Critical couplings of the finite-range well r⁶, from Birman–Schwinger traces

In the continuum in three dimensions, H = −∇² − g v(r) (ħ = 1, mass ½), with v(r) = r⁶ for r < 1 and v = 0 beyond. Bound states with ℓ = 0 appear at couplings g₁ < g₂ < …. Bound the first two from the sums Tₙ = Σⱼ gⱼ⁻ⁿ, then repeat for ℓ = 1 and for ℓ = 2.

Bounds are rounded outwards (lower ones down, upper ones up). Percentages come from the printed numbers.

At zero energy the radial function is f, with f″ + 2f′/r = −g v f and f(0) = 1. It joins 1/r at r = 1 when the Jost function D(g) = f(1) + f′(1) vanishes. In f = Σ(−g)ⁿfₙ, with f₀ = 1, the step from v fₙ to fₙ₊₁ turns r^p into r^(p+2)/((p + 2)(p + 3)). With D = Σ(−g)ⁿdₙ, so that dₙ₊₁ = ∫₀¹ r v fₙ dr:

v f₀ = r⁶
f₁ = r⁸/72
d₁ = 1/8 = 0.125
v f₁ = r¹⁴/72
f₂ = r¹⁶/19584
d₂ = 1/1152 ≈ 0.0008680556
v f₂ = r²²/19584
f₃ = r²⁴/11750400
d₃ = 1/470016 ≈ 2.127587×10⁻⁶
d₄ = 1/376012800

Decimals are shown rounded, and later steps use unrounded values. D is the determinant Π(1 − g/gⱼ) of a positive kernel, so T₁ = d₁, T₂ = d₁T₁ − 2d₂, and so on by Newton's identities:

T₂ = 1/64 − 1/576 = 1/72 ≈ 0.013888889
T₃ = 1/576 − 1/9216 + 1/156672 = 1/612 ≈ 0.0016339869
T₄ = 1/4896 − 1/82944 + 1/3760128 − 1/94003200 = 53/275400 ≈ 0.00019244735

Positivity means Tₙ^(−1/n) < g₁ < Tₙ₋₁/Tₙ. By Bonferroni's inequalities, the first zero of D cut off at order n is a lower bound for odd n and an upper one for even n. A validated node count gives 8.490282366 < g₁ < 8.490282367, and brackets give each printed bound's relative error, from the middle of that interval.

n | Tₙ^(−1/n) | Tₙ₋₁/Tₙ | zero at order n
1 | 8.00 (5.8%) | none | 8.00 (5.8%)
2 | 8.4852 (0.060%) | 9.00 (6.0%) | 8.502 (0.14%)
3 | 8.490184 (0.0012%) | 8.5000 (0.11%) | 8.49015 (0.0016%)
4 | 8.4902800 (0.000028%) | 8.49057 (0.0034%) | 8.49028317 (9.5×10⁻⁶%)

Four traces also define a 2×2 Ritz problem, (T₁ − gT₂)(T₃ − gT₄) = (T₂ − gT₃)², or g² − 459g + 3825 = 0. Its roots G₁ ≈ 8.490385 and G₂ ≈ 450.51 give g₁ ≤ 8.49039, 2.7 times closer than T₃/T₄, and g₂ ≤ 451. Taking G₂⁻⁴ ≈ 2.43×10⁻¹¹ out of T₄ gives g₁ ≥ 8.4902803, barely above 8.4902800. Taking G₁⁻² ≈ 0.0138722 out of T₂ gives g₂ ≥ 244, which is 7.5% below the node count's g₂ ≈ 263.92.

For ℓ = 1, the divisor is (p + 2)(p + 5) and D = f(1) + f′(1)/3:
v f₀ = r⁶
f₁ = r⁸/88
d₁ = 1/24 ≈ 0.04166667
v f₁ = r¹⁴/88
f₂ = r¹⁶/26752
d₂ = 1/4224 ≈ 0.0002367424
v f₂ = r²²/26752
f₃ = r²⁴/17335296
d₃ = 1/1926144 ≈ 5.191720×10⁻⁷
d₄ = 1/1664188416
T₂ = 1/576 − 1/2112 = 1/792 ≈ 0.001262626
T₃ = 1/19008 − 1/101376 + 1/642048 = 1/22572 ≈ 0.00004430268
T₄ = 1/541728 − 1/3345408 + 1/46227456 − 1/416047104 = 7/4469256 ≈ 1.566256×10⁻⁶
Then g² − 627g + 16929 = 0, so 28.26733 ≤ g₁ ≤ 28.2751 and, from T₂, 290 ≤ g₂ ≤ 599.

For ℓ = 2, the divisor is (p + 2)(p + 7) and D = f(1) + f′(1)/5:
v f₀ = r⁶
f₁ = r⁸/104
d₁ = 1/40 = 0.025
v f₁ = r¹⁴/104
f₂ = r¹⁶/34944
d₂ = 1/8320 ≈ 0.0001201923
v f₂ = r²²/34944
f₃ = r²⁴/24321024
d₃ = 1/4193280 ≈ 2.384768×10⁻⁷
d₄ = 1/3891363840
T₂ = 1/1600 − 1/4160 = 1/2600 ≈ 0.0003846154
T₃ = 1/104000 − 1/332800 + 1/1397760 = 1/136500 ≈ 7.326007×10⁻⁶
T₄ = 1/5460000 − 1/21632000 + 1/167731200 − 1/972840960 = 73/514605000 ≈ 1.418564×10⁻⁷
Then g² − 819g + 39585 = 0, so 51.5276 ≤ g₁ ≤ 51.583 and, from T₂, 337 ≤ g₂ ≤ 768.

In these two cases node counts give g₁ ≈ 28.26771 and 51.5315, and g₂ ≈ 324.11 and 387.25, so g₂/g₁ goes from 31.1 to 11.5 and 7.51. Bargmann's 1/T₁ now falls short of g₁ by 15% and 22%, and T₂^(−1/2) by 0.44% and 1.1%. Since 51.583 < 244, the first ℓ = 2 level binds before the second ℓ = 0 level.